Bose–Hubbard model on the two-leg ladder at fixed chemical potential: moment bootstrap

Each site of the infinite two-leg ladder holds any number of bosons, n = b†b. A site has 2 leg bonds and 1 rung bond.
H = −Σ_leg (b_i†b_j + h.c.) − Σ_rung (b_i†b_j + h.c.) + (5/2) Σ n_i(n_i − 1) + ½ Σ n_i.
Bound e, the lowest energy per site over all particle numbers.

Bounds and proved ranges are rounded outwards (lower ends down, upper ends up). Gaps come from the rounded bounds.

For a first lower bound, dropping (b_i − b_j)†(b_i − b_j) ≥ 0 from every bond leaves (5/2)n(n − 1) − (5/2)n on each site. For n = 0, 1, 2, … this convex function starts 0, −5/2, 0, 15/2, so e ≥ −5/2.

Trial states give the upper bounds −0.996 from a mean-field product with ⟨n⟩ = 0.74 and |⟨b⟩| = 0.80; −1.044 from a product of clusters of 4 sites; −1.065, −1.090, −1.095 and −1.096 from matrix-product states of bond dimension 2, 4, 8 and 12.

The bootstrap works with the moments of a large periodic lattice's ground state, which stays a ground state when averaged over the space group, complex conjugation and the global phase. Let 1 be a neighbour of site 0 across a leg bond and 2 be a neighbour across a rung bond, and average over the choices. Then
e = ½⟨n⟩ + (5/2)⟨b†²b²⟩ − 2⟨b₀†b₁⟩ − ⟨b₀†b₂⟩.
Minimizing this under constraints that the ground state obeys gives a lower bound. For any operators O, the matrix ⟨O†O′⟩ is positive (positivity), and ⟨[H, O]⟩ = 0 (stationarity). As no O can lower the energy, the matrix G(O, O′) = ½⟨O†[H, O′] + O′†[H, O]⟩ is positive too (stability). For example,
G(b, b) = −½⟨n⟩ − 5⟨b†²b²⟩ + 2⟨b₀†b₁⟩ + ⟨b₀†b₂⟩
G(b†, b†) = 1/2 + (21/2)⟨n⟩ + 5⟨b†²b²⟩ − 2⟨b₀†b₁⟩ − ⟨b₀†b₂⟩
G(n, n) = 2⟨b₀†b₁⟩ + ⟨b₀†b₂⟩
G(b², b²) = −6⟨b†²b²⟩ − 10⟨b†³b³⟩ + 4⟨b₀†²b₀b₁⟩ + 2⟨b₀†²b₀b₂⟩
G(b†b², b†b²) = −(11/2)⟨b†²b²⟩ − (31/2)⟨b†³b³⟩ − 5⟨b†⁴b⁴⟩ + 4⟨b₀†²b₀b₁⟩ + 2⟨b₀†²b₀b₂⟩ + 2⟨b₀†³b₀²b₁⟩ + ⟨b₀†³b₀²b₂⟩
G(b†², b†²) = 12 + 84⟨n⟩ + 66⟨b†²b²⟩ + 10⟨b†³b³⟩ − 8⟨b₀†b₁⟩ − 4⟨b₀†b₂⟩ − 4⟨b₀†²b₀b₁⟩ − 2⟨b₀†²b₀b₂⟩
G(b, b†b²) = −(11/2)⟨b†²b²⟩ − 5⟨b†³b³⟩ + 2⟨b₀†²b₀b₁⟩ + ⟨b₀†²b₀b₂⟩

The first rung is positivity for the operators 1, b₀², b₀³, and b, b† and n on site 0 and its 3 neighbours. Later rungs add stationarity and stability, which grow with the moments in use, and these groups of operators with their adjoints (not counting any that the first rung has):
hops (6 operators): b_i†b_j, n_j on bonds at site 0
far (48 operators): b within seven steps
two-step (14 operators): b_i†b_k for two-step paths that contain site 0
cubics (32 operators): b_i, n_i b_i, n_i b_j, b_i†b_j² on the hops' bonds
pairs (13 operators): b_i², b_i b_j there
quartics (19 operators): b_i†²b_i², b_i†²b_i b_j, n_i n_j there
integers: ⟨O†(n₀ − m)(n₀ − m − 1)O′⟩ is positive, for m = 0…3 and O of degree 2 or less
Each dual certificate is checked in interval arithmetic. Its residual is controlled by a priori bounds ⟨b†ᵏbᵏ⟩ ≤ 1.5, 0.90, 0.89, 0.93, … for k = 1, 2, …, which follow from G(bᵏ, bᵏ) ≥ 0.

Each row keeps the earlier constraints. Where there was a choice, the first column shows the gap that each candidate would leave, and the best was taken. Gaps to −1.096 are relative to the size of the best trial state's hopping energy, which is 2.02.
gap if added | added | moments | largest matrix | e ≥ | gap | seconds (other candidates excluded)
– | first rung | 11 | 5 | −2.501 | 70% | 0.02
– | stationarity and stability | 17 | 5 | −2.501 | 70% | 0.03
hops 15%, far 70%, two-step 40%, cubics 12%, pairs 70%, quartics 69%, integers 70% | cubics | 75 | 20 | −1.336 | 12% | 0.05
hops 9.4%, far 9.1%, two-step 9.4%, pairs 10%, quartics 9.9%, integers 9.3% | far | 195 | 44 | −1.280 | 9.1% | 0.2
hops 8.1%, two-step 8.0%, pairs 7.8%, quartics 7.4%, integers 5.6% | integers | 244 | 44 | −1.209 | 5.6% | 0.3
hops 5.6%, two-step 5.1%, pairs 5.4%, quartics 5.2% | two-step | 298 | 44 | −1.199 | 5.1% | 0.4
hops 3.9%, pairs 5.0%, quartics 3.7% | quartics | 893 | 44 | −1.171 | 3.7% | 2
hops 2.6%, pairs 3.7% | hops | 895 | 44 | −1.149 | 2.6% | 3
– | pairs | 895 | 44 | −1.149 | 2.6% | 2
The last rung has 133 stationarity equations. Its gap is 8.5% without stability, 4.4% without cubics, 4.1% without far, 4.0% without two-step, 3.8% without quartics, 3.7% without hops, 2.7% without stationarity, 2.7% without integers and still 2.6% without pairs.

Some optimal moments of the first and last rungs follow. They are uncertified, and quantities at an optimum use their unrounded values. Extremizing a moment on the last rung, with the energy held below the best trial state's, proves a range for it. A dash marks a first-rung moment that isn't in e.
moment | first rung | last rung | proved range
⟨n⟩ | 1.00 | 0.79 | 0.69 to 0.89
⟨b†²b²⟩ | 0.00 | 0.21 | 0.14 to 0.28
⟨b₀†b₁⟩ | 1.00 | 0.68 | 0.59 to 0.75
⟨b₀†b₂⟩ | 1.00 | 0.69 | 0.58 to 0.77
⟨n₀n₁⟩ | – | 0.54 | 0.38 to 0.70
⟨b†³b³⟩ | – | 0.023 | 0.006 to 0.040
At the last optimum, G(b, b†b²)² ≤ G(b, b) G(b†b², b†b²) reads 0.315² ≤ 0.633 × 0.521. The density is strictly between 0 and 1, which excludes a Mott insulator of integer filling. In all, −1.149 ≤ e ≤ −1.096. Fitted to the last rung's moments, the operator A ≈ b₀ + 0.92n₀b₀ − 0.47 Σ_leg b_j − 0.36 Σ_rung b_j + 0.03n₀ Σ_leg b_j − 0.0061n₀ Σ_rung b_j − 0.13 Σ_leg n_j b_j − 0.039 Σ_rung n_j b_j has ⟨A†A⟩ = 0.0018 before rounding, against 0.79 for its first term alone, so its square is a nearly tight constraint.

With stationarity, stability, cubics, far and integers added, at other chemical potentials:
coefficient of Σ n | e ≥ | trial state's e | ⟨n⟩
7/4 | −0.388 | −0.320 | 0.34 to 0.61
−3/4 | −2.44 | −2.23 | 0.93 to 1.26
−2 | −4.03 | −3.71 | 1.16 to 1.53